A local average in the hard-core lattice gas on the edge-decorated triangular lattice

The infinite edge-decorated triangular lattice has sites A, B, C and D in each cell (x,y). The bonds are A–B, A–B(−1,0), B–C, B–C(1,−1), B–D, B–D(0,−1) and their translates, where a bare letter means cell 0. Each site holds n = 0 or 1 particles. The Boltzmann weight has a factor (1 − nᵢnⱼ) for each bond and 2^nᵢ for each site. Bound ⟨nᵢ⟩ on site C, averaged over the lattice's symmetries, in any periodic Gibbs state.

Bounds are rounded outwards (lower ones down, upper ones up), and the gaps between them come from the printed numbers.

Averaging over lattice symmetries keeps a state Gibbs. In a Gibbs state any finite set of free sites has Boltzmann probabilities given its boundary (the Dobrushin–Lanford–Ruelle equations), but the boundary's distribution is unknown. So any quantity's average lies between its least and greatest conditional mean, and terms that average to zero by symmetry may be added to it first. The tables give these conditional means, with one boundary state for each distinct row of means, and in each ⟨X⟩ is the wanted average. Boundary states that break an exclusion, or leave the free sites no allowed state, cannot occur and are left out.

Let site 0 = A be free, with the boundary 1 = B, 2 = B(−1,0). Take X = n₀.
boundary | odds 0:1 | X
00 | 1:2 | 2/3
01 | 1:0 | 0
X is least at 01, so ⟨X⟩ ≥ 0. X is greatest at 00, so ⟨X⟩ ≤ 2/3.

Let sites 0 = B(−1,0) and 1 = A be free, with the boundary 2 = A(−1,0), 3 = C(−1,0), 4 = C(0,−1), 5 = D(−1,0), 6 = D(−1,−1), 7 = B. Take X = n₁, Y = n₀, V = n₇ and W = n₂. By symmetry ⟨Y⟩ = ⟨V⟩ and ⟨X⟩ = ⟨W⟩.
boundary | odds 00:01:10 | X | Y | V | W | X − (10/7)(Y − V) + (8/7)(X − W) | X − (1/2)(Y − V)
000000 | 1:2:2 | 2/5 | 2/5 | 0 | 0 | 2/7 | 0.200
000001 | 1:0:2 | 0 | 2/3 | 1 | 0 | 0.476 | 0.167
000010 | 1:2:0 | 2/3 | 0 | 0 | 0 | 1.429 | 2/3
000011 | 1:0:0 | 0 | 0 | 1 | 0 | 1.429 | 0.500
100000 | 1:2:0 | 2/3 | 0 | 0 | 1 | 2/7 | 2/3
100001 | 1:0:0 | 0 | 0 | 1 | 1 | 2/7 | 0.500
X − (10/7)(Y − V) + (8/7)(X − W) is least at 000000, 100000 and 100001, so ⟨X⟩ ≥ 2/7. X − (1/2)(Y − V) is greatest at 000010 and 100000, so ⟨X⟩ ≤ 2/3.

Let sites 0 = A, 1 = B and 2 = A(1,0) be free, with the boundary 3 = B(−1,0), 4 = C, 5 = C(1,−1), 6 = D, 7 = D(0,−1), 8 = B(1,0). Take X = (n₀ + n₂)/2, Y = n₁, V = (n₃ + n₈)/2 and W = (n₄ + n₅ + n₆ + n₇)/4. By symmetry ⟨Y⟩ = ⟨V⟩ and ⟨X⟩ = ⟨W⟩.
boundary | odds 000:001:010:100:101 | X | Y | V | W | X − (13/7)(Y − V) + (9/17)(X − W) | X − (1/2)(Y − V)
000000 | 1:2:2:2:4 | 6/11 | 2/11 | 0 | 0 | 0.497 | 0.455
000001 | 1:0:2:2:0 | 1/5 | 2/5 | 1/2 | 0 | 0.492 | 0.250
000010 | 1:2:0:2:4 | 2/3 | 0 | 0 | 1/4 | 0.887 | 2/3
000011 | 1:0:0:2:0 | 1/3 | 0 | 1/2 | 1/4 | 1.306 | 0.583
000110 | 1:2:0:2:4 | 2/3 | 0 | 0 | 1/2 | 0.755 | 2/3
000111 | 1:0:0:2:0 | 1/3 | 0 | 1/2 | 1/2 | 1.174 | 0.583
001110 | 1:2:0:2:4 | 2/3 | 0 | 0 | 3/4 | 0.623 | 2/3
001111 | 1:0:0:2:0 | 1/3 | 0 | 1/2 | 3/4 | 1.041 | 0.583
011110 | 1:2:0:2:4 | 2/3 | 0 | 0 | 1 | 25/51 | 2/3
011111 | 1:0:0:2:0 | 1/3 | 0 | 1/2 | 1 | 0.909 | 0.583
100001 | 1:0:2:0:0 | 0 | 2/3 | 1 | 0 | 0.619 | 0.167
100011 | 1:0:0:0:0 | 0 | 0 | 1 | 1/4 | 1.725 | 0.500
100111 | 1:0:0:0:0 | 0 | 0 | 1 | 1/2 | 1.592 | 0.500
101111 | 1:0:0:0:0 | 0 | 0 | 1 | 3/4 | 1.460 | 0.500
111111 | 1:0:0:0:0 | 0 | 0 | 1 | 1 | 1.328 | 0.500
X − (13/7)(Y − V) + (9/17)(X − W) is least at 011110, so ⟨X⟩ ≥ 25/51. X − (1/2)(Y − V) is greatest at 000010, 000110 and two other rows, so ⟨X⟩ ≤ 2/3.

Using every such identity gives a linear program for the boundary states' probabilities. Each row below adds one set of free sites, which replaces any that it contains. Gaps are relative to |⟨nᵢ⟩|, which is 0.663 at the last row's midpoint.
region added | unknowns | ⟨nᵢ⟩ ≥ | ⟨nᵢ⟩ ≤ | gap | time
each single site | 16 | 0.000 | 0.667 | 101% | <0.01 s
B(−1,0), A | 40 | 0.6594 | 0.6630 | 0.54% | 0.01 s
A, B, A(1,0) | 24 | 0.6594 | 0.6630 | 0.54% | <0.01 s
B(−1,0), C(−1,0), A | 64 | 0.6594 | 0.6630 | 0.54% | 0.02 s
D(−1,−1), B(−1,0), C(−1,0), A | 44 | 0.6594 | 0.6630 | 0.54% | 0.02 s
C(1,−1), A, B, C, A(1,0) | 44 | 0.66237 | 0.66291 | 0.081% | 0.02 s
D(0,−1), C(1,−1), A, B, C, A(1,0) | 40 | 0.66237 | 0.66291 | 0.081% | 0.03 s
D(0,−1), C(1,−1), A, B, C, D, A(1,0) | 13 | 0.66237 | 0.66291 | 0.081% | 0.01 s
D(−1,0), A, B, C, D, B(−1,1), C(−1,1), A(0,1) | 157 | 0.66237 | 0.66291 | 0.081% | 0.3 s
C(1,−1), D(−1,0), A, B, C, D, B(−1,1), C(−1,1), A(0,1) | 97 | 0.66237 | 0.66291 | 0.081% | 0.2 s

In row 8, the range is [0.0000, 0.6649] from one region and its own symmetries alone, [0.6594, 0.6630] with identities between single sites and [0.6623, 0.6630] with those between pairs. With the weight 2^(nᵢ) changed to w^(nᵢ), row 8 gives [0.5427, 0.5443] at w = 5/4, [0.5912, 0.5924] at w = 3/2, [0.7487, 0.7489] at w = 3 and [0.8331, 0.8332] at w = 5.